Ising model on the honeycomb lattice, with J₁, J₃, J₄ and h

The infinite honeycomb lattice consists of the integer points (x, y) with x − y not divisible by 3, with metric R² = x² + xy + y². Each site has a spin σ = ±1, and H = Σ J σᵢσⱼ − Σ h σᵢ, counting each pair once, with couplings labelled by symmetry class.

class | R² | example | pairs per site
1 | 1 | (1,0) to (0,1) | 3/2
3 | 4 | (−1,0) to (1,0) | 3/2
4 | 7 | (−2,0) to (0,1) | 3

Bound the ground-state energy per site, E₀, for (J₁, J₃, J₄, h) = (4, −1, 1, 13), (−10, 8, −1, 1), (3, −2, 1, 3), (−3, 1, 2, 6), (4, 1, −2, 3), (3, 1, −1, 1) and (−5, −2, 1, 1).

With spatial averages M = ⟨σ⟩ and C = ⟨σᵢσⱼ⟩, the energy per site is E = (3/2)J₁C₁ + (3/2)J₃C₃ + 3J₄C₄ − hM. An inequality that holds in every state of a small cluster can be averaged over all the cluster's symmetry images. That makes it a linear constraint on these moments in any configuration, periodic or not. Below, a, b, c, … are the values on a cluster's sites, in order, and brackets give the classes of their pairs. Each step adds a constraint that the last optimum violates, and minimizes E again. The steps were picked from a wider search, with the final certificate known.

For (4, −1, 1, 13), E = −13M + 6C₁ − (3/2)C₃ + 3C₄. Term by term, E ≥ −47/2 at the moments (M, C₁, C₃, C₄) = (1, −1, 1, −1).
On the pair a (1,0), b (0,1) [in class 1], L₁ = ⟨(1−a)(1−b)⟩ = 1 − 2M + C₁ ≥ 0. It was −2 at the last optimum; now linear programming gives E ≥ −23/2 at (1, 1, 1, −1).
On (−2,0), (0,1) [in class 4], L₂ = ⟨(1−a)(1−b)⟩ = 1 − 2M + C₄ ≥ 0. It was −2; now E ≥ −21/2 at (0, −1, 1, −1).
On the 4-site cluster a (0,2), b (2,0), c (1,0), d (0,1) [bc, cd, da in class 1; ab in 3], one of a = b, b ≠ c, c ≠ d, d ≠ a must fail. Their failure rates obey (1 − C₃)/2 + 3(1 + C₁)/2 ≥ 1, or L₃ = 2 + 3C₁ − C₃ ≥ 0. It was −2; now E ≥ −53/6 at (1/3, −1/3, 1, −1/3).
On a (1,0), b (2,0), c (−1,1), d (0,1), e (0,2) [ab, ad, cd, de in 1; ac, ae, bd, ce in a further class 2, with R² = 3; be in 3; bc in 4], ⟨(a+3b+c+d−2e−1)²⟩ = 17 − 8M + 6C₁ − 12C₃ + 6C₄ ≥ 1, as the sum is odd, so L₄ = 8 − 4M + 3C₁ − 6C₃ + 3C₄ ≥ 0. It was −4/3; now E ≥ −121/14 at (2/7, −3/7, 5/7, −3/7).
On a (1,0), b (2,0), c (0,1), d (2,1), e (3,1), f (0,2), g (1,3) [ab, ac, bd, cf, de in 1; ad, af, bc, be, df, dg, fg in 2; bf, cd, eg in 3; ae, bg, cg, ef in 4; ag, ce in a further class 5, with R² = 9], ⟨(a+2b−c+2d+e−f+g−2)²⟩ = 17 − 20M + 16C₁ − 6C₃ + 2C₄ ≥ 1, so L₅ = 8 − 10M + 8C₁ − 3C₃ + C₄ ≥ 0. It was −6/7; now E ≥ −83/10 at (1/5, −3/5, 1/5, −3/5).
On a (1,0), b (2,0), c (−1,1), d (0,1), e (0,2), add these lines, whose means follow the arrows:
  −(a + b + c + d) → −4M
  ab + ad + cd → 3C₁
  −2be → −2C₃
  3bc → 3C₄
  ac + bd − 2ce → 0, in class 2
Over 2⁵ states the least sum is −4, so L₆ = 4 − 4M + 3C₁ − 2C₃ + 3C₄ ≥ 0. It was −4/5; now E ≥ −8 at (1/2, 0, 1, 0).
The certificate is E + 8 = (33/8)L₁ + (9/8)L₂ + (5/8)L₆ + (1/4)(1 − C₃), in which no term is negative. From above, a search of periodic cells suggests σ = −1 only at (0,1), (2,1), with periods (2,2), (−2,4) (8-site 2×2 cell). Per cell 6 of 12, 0 of 12 and 12 of 24 pairs are antiparallel, which matches the optimum, so E₀ = −8.
Relative to the ordering energy (a uniformly random configuration’s energy minus this one’s), 8, the gap went 194%, 44%, 31%, 10%, 8.0%, 3.8%, 0, and dropping one constraint reopens it to 25% (L₁), 25% (L₂) or 3.8% (L₆). For general couplings the multipliers are (3J₁ − 18J₄ + 3h)/8 on L₁, (6J₄ + 3h − 9J₁)/8 on L₂, (3J₁ + 6J₄ − h)/8 on L₆ and (h − 3J₁ − 6J₃ − 6J₄)/4 on (1 − C₃). Varying J₃ alone, the proof holds for J₃ ≤ −5/6. Above −5/6 the structure is beaten by σ = −1 only where x − y ≡ 1 mod 3 (2-site cell), with moments (0, −1, −1, −1).

For (−10, 8, −1, 1), E = −M − 15C₁ + 12C₃ − 3C₄. With L₁ to L₆, E ≥ −31 at (1, 1, −1, 1).
On (−1,0), (1,0) [in class 3], L₇ = ⟨(1−a)(1−b)⟩ = 1 − 2M + C₃ ≥ 0. It was −2; now E ≥ −30 at (0, 1, −1, 1).
On a (0,2), b (0,1), c (1,0), d (2,0) [ab, bc, cd in 1; da in 3], one of a = b, b = c, c = d, d ≠ a must fail. Their failure rates obey 3(1 − C₁)/2 + (1 + C₃)/2 ≥ 1, or L₈ = 2 − 3C₁ + C₃ ≥ 0. It was −2; now E ≥ −20 at (0, 1/3, −1, 1).
On a (1,0), b (3,1), c (0,2), d (−1,0) [da in 3; ab, bc, cd in 4], one of a = b, b = c, c = d, d ≠ a must fail. Their failure rates obey 3(1 − C₄)/2 + (1 + C₃)/2 ≥ 1, or L₉ = 2 + C₃ − 3C₄ ≥ 0. It was −2; now E ≥ −18 at (0, 1/3, −1, 1/3).
The certificate is E + 18 = (1/2)L₇ + 5L₈ + L₉ + (11/2)(1 + C₃). Take σ = −1 only where x − y ≡ 1, 2 mod 6 (4-site cell). Per cell 2 of 6, 6 of 6 and 4 of 12 pairs are antiparallel, which matches the optimum, so E₀ = −18.
Relative to the ordering energy, 18, the gap went 72%, 67%, 11%, 0, and dropping one constraint reopens it to 3.7% (L₇), 56% (L₈) or 11% (L₉). For general couplings the multipliers are h/2 on L₇, −J₁/2 on L₈, −J₄ on L₉ and (J₁ + 3J₃ + 2J₄ − h)/2 on (1 + C₃). Varying J₄ alone, the proof holds for −13/2 ≤ J₄ ≤ 0. Below −13/2 the structure is beaten by σ = +1 everywhere, with moments (1, 1, 1, 1).

For (3, −2, 1, 3), E = −3M + (9/2)C₁ − 3C₃ + 3C₄. With L₁ to L₉, E ≥ −6 at (−1/2, −1/3, 1, −1).
On a (1,0), b (−1,0), c (0,2), d (3,1) [ab in 3; bc, cd, da in 4], one of a = b, b ≠ c, c ≠ d, d ≠ a must fail. Their failure rates obey (1 − C₃)/2 + 3(1 + C₄)/2 ≥ 1, or L₁₀ = 2 − C₃ + 3C₄ ≥ 0. It was −2; now E ≥ −11/2 at (0, −1/3, 1, −1/3).
The certificate is E + 11/2 = (3/4)L₃ + (3/4)L₆ + (1/4)L₁₀ + (1/2)(1 − C₃). Take σ = −1 only where x + y ≡ 0 mod 2 (4-site cell). Per cell 4 of 6, 0 of 6 and 8 of 12 pairs are antiparallel, which matches the optimum, so E₀ = −11/2.
Relative to the ordering energy, 11/2, the gap went 9.1%, 0, and dropping one constraint reopens it to 27% (L₃), 9.1% (L₆) or 9.1% (L₁₀). The simpler choice of σ = −1 only where x − y ≡ 1 mod 3 (2-site cell) has moments (0, −1, −1, −1), so the certificate's nonzero term is 1 − C₃ = 2, and it lies (1/2)·2 = 1 above the lower bound.

For (−3, 1, 2, 6), E = −6M − (9/2)C₁ + (3/2)C₃ + 6C₄. With L₁ to L₁₀, E ≥ −9 at (0, 1/3, −1, −1).
On a (0,−1), b (1,0), c (2,0), d (0,1) [bc, bd in 1; ab, cd in 2; ad in 3; ac in 4], ⟨(a−b+c+d−1)²⟩ = 5 − 4M − 4C₁ + 2C₃ + 2C₄ ≥ 1, so L₁₁ = 2 − 2M − 2C₁ + C₃ + C₄ ≥ 0. It was −2/3; now E ≥ −15/2 at (0, 0, −1, −1).
On a (1,0), b (2,0), c (−1,1), d (0,−2) [ab in 1; bc, cd, da in 4], one of a = b, b ≠ c, c ≠ d, d ≠ a must fail. Their failure rates obey (1 − C₁)/2 + 3(1 + C₄)/2 ≥ 1, or L₁₂ = 2 − C₁ + 3C₄ ≥ 0. It was −1; now E ≥ −7 at (1/3, 1, 1, −1/3).
On the parallelogram a (2,0), b (1,0), c (0,1), d (−1,1) [ab, bc, cd in 1; da in 4], one of a = b, b = c, c = d, d ≠ a must fail. Their failure rates obey 3(1 − C₁)/2 + (1 + C₄)/2 ≥ 1, or L₁₃ = 2 − 3C₁ + C₄ ≥ 0. It was −4/3; now E ≥ −27/4 at (1/4, 1/2, 0, −1/2).
On a (2,−2), b (−1,0), c (2,0), d (0,2) [ac, cd in 3; ab, bd in 4; bc in 5; ad in a further class 6, with R² = 12], ⟨(a+b+c+d−1)²⟩ = 5 − 8M + 4C₃ + 4C₄ + 2C₅ + 2C₆ ≥ 1, so 2 − 4M + 2C₃ + 2C₄ + C₅ + C₆ ≥ 0. On a (−1,0), b (2,0), c (−1,1), d (0,2), e (1,2) [ac, de in 1; be, cd in 2; bd in 3; ad, bc, ce in 4; ab in 5; ae in 6], ⟨(b+c+e−a−d)²⟩ = 5 − 4C₁ − 2C₃ + 6C₄ − 2C₅ − 2C₆ ≥ 1, so 2 − 2C₁ − C₃ + 3C₄ − C₅ − C₆ ≥ 0. Adding these two cancels C₅ and C₆ and leaves L₁₄ = 4 − 4M − 2C₁ + C₃ + 5C₄ ≥ 0. It was −1/2; now E ≥ −19/3 at (1/3, 5/9, 1/9, −1/3).
The certificate is E + 19/3 = (2/3)L₂ + (2/3)L₁₁ + (1/2)L₁₃ + (5/6)L₁₄. Take σ = −1 only at (0,−1), (1,−1), (−1,0), (1,0), (−1,1), (0,1), with periods (3,3), (−3,6) (18-site 3×3 cell). Per cell 6 of 27, 12 of 27 and 36 of 54 pairs are antiparallel, which matches the optimum, so E₀ = −19/3.
Relative to the ordering energy, 19/3, the gap went 42%, 18%, 11%, 6.6%, 0, and dropping one constraint reopens it to 7.7% (L₂), 4.2% (L₁₁), 11% (L₁₃) or 6.6% (L₁₄). As M = 1/3 − (2/3)L₂ − (1/6)L₁₁ + (1/6)L₁₄, any configuration within ε of E₀ has 1/3 − ε ≤ M ≤ 1/3 + (1/5)ε.

For (4, 1, −2, 3), E = −3M + 6C₁ + (3/2)C₃ − 6C₄. With L₁ to L₁₄, E ≥ −19/2 at (0, −1, −1, 1/3).
On the parallelogram a (2,0), b (−1,1), c (0,1), d (1,0) [bc, cd, da in 1; ab in 4], one of a = b, b ≠ c, c ≠ d, d ≠ a must fail. Their failure rates obey (1 − C₄)/2 + 3(1 + C₁)/2 ≥ 1, or L₁₅ = 2 + 3C₁ − C₄ ≥ 0. It was −4/3; now E ≥ −15/2 at (1/3, −1/3, 1, 1).
On a (1,0), b (0,−2), c (−1,1), d (2,0) [da in 1; ab, bc, cd in 4], one of a = b, b = c, c = d, d ≠ a must fail. Their failure rates obey 3(1 − C₄)/2 + (1 + C₁)/2 ≥ 1, or L₁₆ = 2 + C₁ − 3C₄ ≥ 0. It was −4/3, but (1/4, −1/2, −1/2, 1/2) still reaches −15/2.
On a (1,0), b (2,0), c (3,1), d (0,2) [ab in 1; ad, bc in 2; bd in 3; ac, cd in 4], ⟨(a+b−c+d−1)²⟩ = 5 − 4M + 2C₁ + 2C₃ − 4C₄ ≥ 1, so L₁₇ = 2 − 2M + C₁ + C₃ − 2C₄ ≥ 0. It was −1/2; now E ≥ −27/4 at (1/4, −1/2, 0, 1/2).
On the sites of L₆, add:
  −(a + b + d + e) → −4M
  2ab + ad + cd + de → 5C₁
  be → C₃
  −2bc → −2C₄
  ae − ac → 0, in class 2
Over 2⁵ states the least sum is −4, so L₁₈ = 4 − 4M + 5C₁ + C₃ − 2C₄ ≥ 0. It was −1/2, but (0, −1/2, −1/2, 1/2) still reaches −27/4.
On a (1,0), b (2,0), c (−1,1), d (0,2), e (1,2) [ab, de in 1; ac, ad, be, cd in 2; ae, bd in 3; bc, ce in 4], ⟨(a+b−c+d+e)²⟩ = 5 + 4C₁ + 4C₃ − 4C₄ ≥ 1, so L₁₉ = 1 + C₁ + C₃ − C₄ ≥ 0. It was −1/2; now E ≥ −51/8 at (1/8, −1/2, 0, 1/2).
On a (1,0), b (2,0), c (−1,1), d (0,1), e (2,1), f (0,2), g (1,2), add:
  −(a + b + d + e + f + g) → −6M
  3(ab + fg) + 2cd + ad + be + df + eg → 12C₁
  ag + bf + de → 3C₃
  −3(bc + cg) → −6C₄
  ae + af + bg + ef − 2(ac + cf) → 0, in class 2
Over 2⁷ states the least sum is −9, so L₂₀ = 3 − 2M + 4C₁ + C₃ − 2C₄ ≥ 0. It was −1/4; now E ≥ −37/6 at (1/3, −1/3, 1/9, 5/9).
The certificate is E + 37/6 = L₁₆ + (1/3)L₁₇ + (7/6)L₂₀. Take σ = −1 only where x − y ≡ 1, 5 mod 9 (6-site cell). Per cell 6 of 9, 4 of 9 and 4 of 18 pairs are antiparallel, which matches the optimum, so E₀ = −37/6.
Relative to the ordering energy, 37/6, the gap went 54%, 22%, 22%, 9.5%, 9.5%, 3.4%, 0, and dropping one constraint reopens it to 22% (L₁₆), 2.2% (L₁₇) or 3.4% (L₂₀). The simpler choice of σ = −1 only where x − y ≡ 1 mod 3 (2-site cell) has moments (0, −1, −1, −1), so the certificate's nonzero terms are L₁₆ = 4 and L₁₇ = 2, and it lies 4 + (1/3)·2 = 14/3 above the lower bound.

For (3, 1, −1, 1), E = −M + (9/2)C₁ + (3/2)C₃ − 3C₄. With L₁ to L₂₀, E ≥ −15/4 at (0, −1/2, 0, 1/2).
On a (0,−1), b (1,−1), c (−1,0), d (1,0), e (2,0), f (−1,1), g (0,1), k (0,2), add:
  2(ab + ac + cf) + bd + de + fg + gk → 10C₁
  −2ek → −2C₃
  −2(ae + bk + ck + ef) → −8C₄
  2(af + bc) − (bg + df + dk + eg) → 0, in class 2
Over 2⁸ states the least sum is −8, so L₂₁ = 4 + 5C₁ − C₃ − 4C₄ ≥ 0. It was −1/2; now E ≥ −11/3 at (0, −5/9, −1/9, 1/3).
The certificate is E + 11/3 = (1/6)L₁₅ + (7/6)L₁₉ + (1/2)L₂₀ + (1/6)L₂₁. Take σ = −1 only at (0,−1), (2,0), (−1,1), (0,1), (1,2), (1,3), with periods (3,−3), (3,3) (12-site cell). Per cell 14 of 18, 10 of 18 and 12 of 36 pairs are antiparallel, which matches the optimum, so E₀ = −11/3.
Relative to the ordering energy, 11/3, the gap went 2.3%, 0, and dropping one constraint reopens it to 1.3% (L₁₅), 24% (L₁₉), 3.0% (L₂₀) or 2.3% (L₂₁). For general couplings the multipliers are (5J₁ + J₃ + 12J₄ − 3h)/6 on L₁₅, (7J₃ − J₁ − 6J₄ − 3h)/6 on L₁₉, h/2 on L₂₀ and (−J₁ − 2J₃ − 6J₄)/6 on L₂₁. Varying J₄ alone, the proof holds for −13/12 ≤ J₄ ≤ −5/6. Above −5/6 the structure is beaten by σ = −1 only where x − y ≡ 1 mod 3 (2-site cell), with moments (0, −1, −1, −1).

For (−5, −2, 1, 1), E = −M − (15/2)C₁ − 3C₃ + 3C₄. With L₁ to L₂₁, E ≥ −17/2 at (1, 1, 1, 1).
The certificate is E + 17/2 = (1/2)L₂ + (5/2)L₁₃ + 3(1 − C₃). Take σ = +1 everywhere. Per cell 0 of 3, 0 of 3 and 0 of 6 pairs are antiparallel, which matches the optimum, so E₀ = −17/2.
Relative to the ordering energy, 17/2, dropping one constraint reopens the gap to 4.3% (L₂) or 39% (L₁₃). For general couplings the multipliers are h/2 on L₂, (6J₄ − h)/2 on L₁₃, (3h − 3J₁ − 18J₄)/2 on (1 − C₁) and −3J₃/2 on (1 − C₃). Varying h alone, the proof holds for 1 ≤ h ≤ 6.

The searches whose results were kept took 0.8 s.